A waveguide of width 4 with two bulges

x | 0 | 3 | 4 | 5 | 7 | 13 | 14 | 16 | 17 | 18 | 24
ceiling | 4 | 5 | 6 | 3 | 5 | 7 | 5 | 4 | 2 | 2 | 4
floor | 0 | −1 | −1 | −2 | −1 | −1 | 0 | 1 | 0 | −1 | 0

Two hard walls run straight between these heights, and level beyond them. Bound the eigenvalues λₙ of −∇² below the continuum.

Bounds are rounded outwards (lower ones down, upper ones up), and all levels with the potential V are rounded down. Gaps and percentages come from the printed numbers.

The continuum's edge is π²/16 = 0.6168503. A cross-section of width w costs at least V = π²/w², so the lowest level of −f″ + Vf is a lower bound. Trial states f(x) times the local transverse ground state instead see W = V + (π²(a² + ab + b²)/3 + (a − b)²/4)/w², where a and b are the floor's and ceiling's slopes. So every level of −f″ + Wf is an upper bound (Born–Huang).

x | w | a, b | Ww²
0 to 3 | 4 to 6 | −1/3, 1/3 | 28π²/27 + 1/9 = 10.35
3 to 4 | 6 to 7 | 0, 1 | 4π²/3 + 1/4 = 13.41
4 to 5 | 7 to 5 | −1, −3 | 16π²/3 + 1 = 53.64
5 to 7 | 5 to 6 | 1/2, 1 | 19π²/12 + 1/16 = 15.69
7 to 13 | 6 to 8 | 0, 1/3 | 28π²/27 + 1/36 = 10.26
13 to 14 | 8 to 5 | 1, −2 | 2π² + 9/4 = 21.99
14 to 16 | 5 to 3 | 1/2, −1/2 | 13π²/12 + 1/4 = 10.94
16 to 17 | 3 to 2 | −1, −2 | 10π²/3 + 1/4 = 33.15
17 to 18 | 2 to 3 | −1, 0 | 4π²/3 + 1/4 = 13.41
18 to 24 | 3 to 4 | 1/6, 1/3 | 115π²/108 + 1/144 = 10.52

At the energy edge − κ², the solution that decays on the left starts with f′/f = κ. By Sturm, a level lies lower exactly if f has a node or ends with f′/f < −κ. In unit steps, integrate with each step's least V at κ = 0.61, and with its largest W at κ = 0.51. The integration carries unrounded values.

to x | w there | least V | f′/f | largest W | f′/f
1 | 14/3 | 0.453 | 0.513 | 0.647 | 0.529
2 | 16/3 | 0.347 | 0.409 | 0.475 | 0.426
3 | 6 | 0.274 | 0.312 | 0.364 | 0.304
4 | 7 | 0.201 | 0.203 | 0.372 | 0.245
5 | 5 | 0.201 | 0.132 | 2.146 | 1.216
6 | 11/2 | 0.326 | 0.187 | 0.628 | 0.692
7 | 6 | 0.274 | 0.183 | 0.519 | 0.510
8 | 19/3 | 0.246 | 0.156 | 0.285 | 0.287
9 | 20/3 | 0.222 | 0.115 | 0.256 | 0.141
10 | 7 | 0.201 | 0.063 | 0.231 | 0.008
11 | 22/3 | 0.184 | 0.001 | 0.209 | −0.146
12 | 23/3 | 0.168 | −0.078 | 0.191 | −0.380
13 | 8 | 0.154 | −0.186 | 0.175 | −0.965
14 | 5 | 0.154 | −0.346 | 0.880 | −2.963
15 | 4 | 0.395 | −0.303 | 0.684 | node
16 | 3 | 0.617 | 0.039 | 1.216 | –
17 | 2 | 1.097 | 0.689 | 8.287 | –
18 | 3 | 1.097 | 0.882 | 3.352 | –
19 | 19/6 | 0.984 | 0.864 | 1.168 | –
20 | 10/3 | 0.888 | 0.814 | 1.049 | –
21 | 7/2 | 0.806 | 0.763 | 0.946 | –
22 | 11/3 | 0.734 | 0.715 | 0.858 | –
23 | 23/6 | 0.672 | 0.669 | 0.782 | –
24 | 4 | 0.617 | 0.627 | 0.716 | –

The first ends above −0.61 with no node, so no level is below 0.2447. The second has a node, so λ₁ ≤ 0.3568. These and finer steps give these levels, where with V only the first is a bound:

step | levels with V | with W
1 | 0.2525, 0.3590, 0.5246 | 0.3462, 0.61439
1/4 | 0.2678, 0.3880, 0.5523 | 0.3241, 0.5775
1/32 | 0.2727, 0.3977, 0.5612 | 0.3184, 0.5643

Cutting off a lead 1.5 widths down with a Robin wall of coefficient κ leaves a tail that costs at least its threshold minus κ². So λₙ is at least the smaller of that and the cut region's n-th level, which finite elements bound by Lehmann–Goerisch. The same functions, with tails that decay at the rate κ, give upper bounds. Binding is the edge minus the upper bound.

n | κ | lower | upper | binding/edge | gap/binding
1 | 0.5615 | 0.301387 | 0.301393 | 51.1% | 0.0019%
2 | 0.3821 | 0.470698 | 0.470782 | 23.7% | 0.058%
3 | 0.1601 | 0.591196 | 0.591203 | 4.16% | 0.027%

Neumann cuts at x = 0 and 24 leave level 4 at or above 0.8135, so exactly three levels lie below the edge. Of the binding energies of the first three, in steps of 1/32, V gives 109%, 150% and 217%, and W gives 95%, 36% and nothing.